A moment hierarchy for spins 1 on a polyhedron of 10 triangles and 9 quadrilaterals

All 16 sites have spin s = 1. H = Σ J Sᵢ·Sⱼ over 33 bonds:
J = 1 on the path 1–2–…–16, 1–9, 1–14, 2–8, 2–15, 3–8, 3–15, 4–16, 5–7, 5–8, 6–12, 6–16, 7–11, 8–10, 9–13, 10–13, 12–14, 12–16, 14–16
It has 4.3×10⁷ states and 6 site symmetries. Enclose its ground-state energy E₀.

Bounds are rounded outwards (lower ones down, upper ones up). Gaps and percentages come from the printed bounds.

Luttinger–Tisza. As a matrix, J + diag(μ) ⪰ 0 for μ = 2.96 on {1,4,11}, 2.16 on {2,3,5,7,9,10}, 3.21 on {6,13,15}, 5.19 on {8} and 2.26 on {12,14,16}. Then H + ½Σ μSᵢ² is a sum of squares, and E₀ ≥ −½Σ μ s(s+1) = −½(3×2.96×2 + 6×2.16×2 + 3×3.21×2 + 5.19×2 + 3×2.26×2) ≥ −43.440. With s² instead, unentangled states have ⟨H⟩ ≥ −21.720.

Or split H into solvable pieces and their symmetry images, and add up the minima. S(A) sums the spins on the sites A:
  S₈·S(2,3,5,7,9,10) ≥ −1×(6 + 1) = −7
  S₁·S(2,9,14) ≥ −1×(3 + 1) = −4; likewise S₄·S(3,5,16) and S₁₁·S(7,10,12)
  0.5 S(2,3,15)² ≥ 0; likewise S(5,6,7)² and S(9,10,13)²
  0.5 S(6,12,16)² ≥ 0; likewise S(12,13,14)² and S(14,15,16)²
Subtract the squares' s(s+1) terms, 9×2 = 18. So E₀ ≥ −7 − 3×4 − 18 = −37. Luttinger–Tisza's optimum would make S₈·S(2,3,5,7,9,10) ≈ −10.4, below its minimum.

From above, couple spins of sizes a and b to c (a ⊗ b → c), step by step. In a coupled state Sᵢ acts as gᵢS(A) (projection theorem), with g = 1 at first. Joining A to B adds the energy K times the product S(A)·S(B), where K = Σ J gᵢgⱼ over the bonds between them:
  Align S(2,9,14) to 3: g = 1/3.
  Align S(3,5,16) to 3: g = 1/3.
  Align S(6,8,13) to 3: g = 1/3.
  Align S(7,10,12) to 3: g = 1/3.
  S(3,5,16) with S₄, 3 ⊗ 1 → 2: product (6 − 12 − 2)/2 = −4, K = 3×1×(1/3) = 1, energy −4; g scales by (12 − 4)/6 = 4/3 and −1/3.
  S₁ with S(2,9,14), 1 ⊗ 3 → 2: product (6 − 2 − 12)/2 = −4, K = 3×1×(1/3) = 1, energy −4; g scales by (2 − 4)/6 = −1/3 and 4/3.
  S(1,2,9,14) with S(3,4,5,16), 2 ⊗ 2 → 4: product (20 − 6 − 6)/2 = 4, K = 2×1×(4/9)×(4/9) = 32/81, energy 128/81; g scales by 1/2 and 1/2.
  S(1…5,9,14,16) with S₁₅, 4 ⊗ 1 → 3: product (12 − 20 − 2)/2 = −5, K = 4×1×(2/9) = 8/9, energy −40/9; g scales by (20 − 5)/12 = 5/4 and −1/4.
  S(7,10,12) with S₁₁, 3 ⊗ 1 → 2: product (6 − 12 − 2)/2 = −4, K = 3×1×(1/3) = 1, energy −4; g scales by (12 − 4)/6 = 4/3 and −1/3.
  S(1…5,9,14,15,16) with S(7,10,11,12), 3 ⊗ 2 → 5: product (30 − 12 − 6)/2 = 6, K = 4×1×(5/18)×(4/9) = 40/81, energy 80/27; g scales by (12 + 6)/30 = 3/5 and 2/5.
  S(1…5,7,9,10,11,12,14,15,16) with S(6,8,13), 5 ⊗ 3 → 2: product (6 − 30 − 12)/2 = −18, K = 8×1×(1/6)×(1/3) + 6×1×(8/45)×(1/3) = 0.8, energy −14.4.
So E₀ ≤ −3×4 + 128/81 − 40/9 + 80/27 − 14.4 < −26.301, with S = 2.

Matrix-product states of spin 1 keeping 10, 30, 100 and 300 multiplets (12 s) certify E₀ ≤ −27.408, −28.055, −28.186 and −28.197. From below, minimize ⟨H⟩ over moments that obey ⟨O†O⟩ ≥ 0 for O in a growing span of operators, and two commutator conditions that any ground state meets. Quadratics are Sᵢ·Sⱼ, Sᵢ×Sⱼ and the symmetric traceless tensors SᵢᵃSⱼᵇ (also with i = j). Gaps are relative to the best trial energy, −28.197:
  the identity and the 16 spins, which is Luttinger–Tisza with the best μ (26 moments, <0.1 s): E₀ ≥ −43.346, gap 54%
  + quadratics on the 33 bonds (366 moments, 0.1 s): E₀ ≥ −29.921, gap 6.1%
  + quadratics on 87 pairs within distance 2 (1216 moments, 1 s): E₀ ≥ −29.306, gap 3.9%
  + quadratics on all 120 pairs (1302 moments, 3 s): E₀ ≥ −29.159, gap 3.4%
  + ⟨[H, Sᵢ·Sⱼ×Sₖ]⟩ = 0 (1302 moments, 2 s): E₀ ≥ −29.111, gap 3.2%
  + ⟨[O†, [H, O]]⟩ ≥ 0 (1302 moments, 9 s): E₀ ≥ −29.013, gap 2.9%
So −1.8134 ≤ E₀/16 ≤ −1.7623. Entanglement gains at least −21.72 + 28.197 = 6.477, and the enclosure's width, 0.816, is 13% of that.

The quadratics gain 14.187 in reaching −29.159. That bound falls to −30.445 (9% of the gain lost) without Sᵢ·Sⱼ, falls to −35.517 (45% of the gain lost) without Sᵢ×Sⱼ and falls to −29.176 (under 1% of the gain lost) without the tensors.

Uncertified mean ⟨Sᵢ·Sⱼ⟩ in the last relaxation (trial state in brackets), for 42 of the 120 pairs:
  distance 1: −1.312 (−1.317) on 6 pairs like 1–2, −1.228 (−1.224) on 3 pairs like 1–14, 0.149 (0.564) on 3 pairs like 2–3, −0.911 (−0.992) on 6 pairs like 2–8, −1.058 (−1.142) on 6 pairs like 2–15, −0.865 (−0.863) on 6 pairs like 6–12, −0.299 (−0.112) on 3 pairs like 12–14
  distance 2: −0.188 (−0.386) on 6 pairs like 1–3
  distance 3: 0.126 (0.261) on 3 pairs like 1–4
The pieces' gap of 31% arises as the trial state's unrounded correlations give S₈·S(2,3,5,7,9,10) ≈ −5.9 against −7, S₁·S(2,9,14) ≈ −3.86 against −4, 0.5 S(2,3,15)² ≈ 1.3 against 0 and 0.5 S(6,12,16)² ≈ 1.2 against 0.

With ⟨H⟩ at most the trial energy, quadratics and commutators certify that in any ground state ⟨Sᵢ·Sⱼ⟩, averaged over the 3 pairs like 2–3, is in [−0.687, 0.891], which leaves its sign open. Likewise S(S+1) ≤ 7.2, so the total spin is at most 2.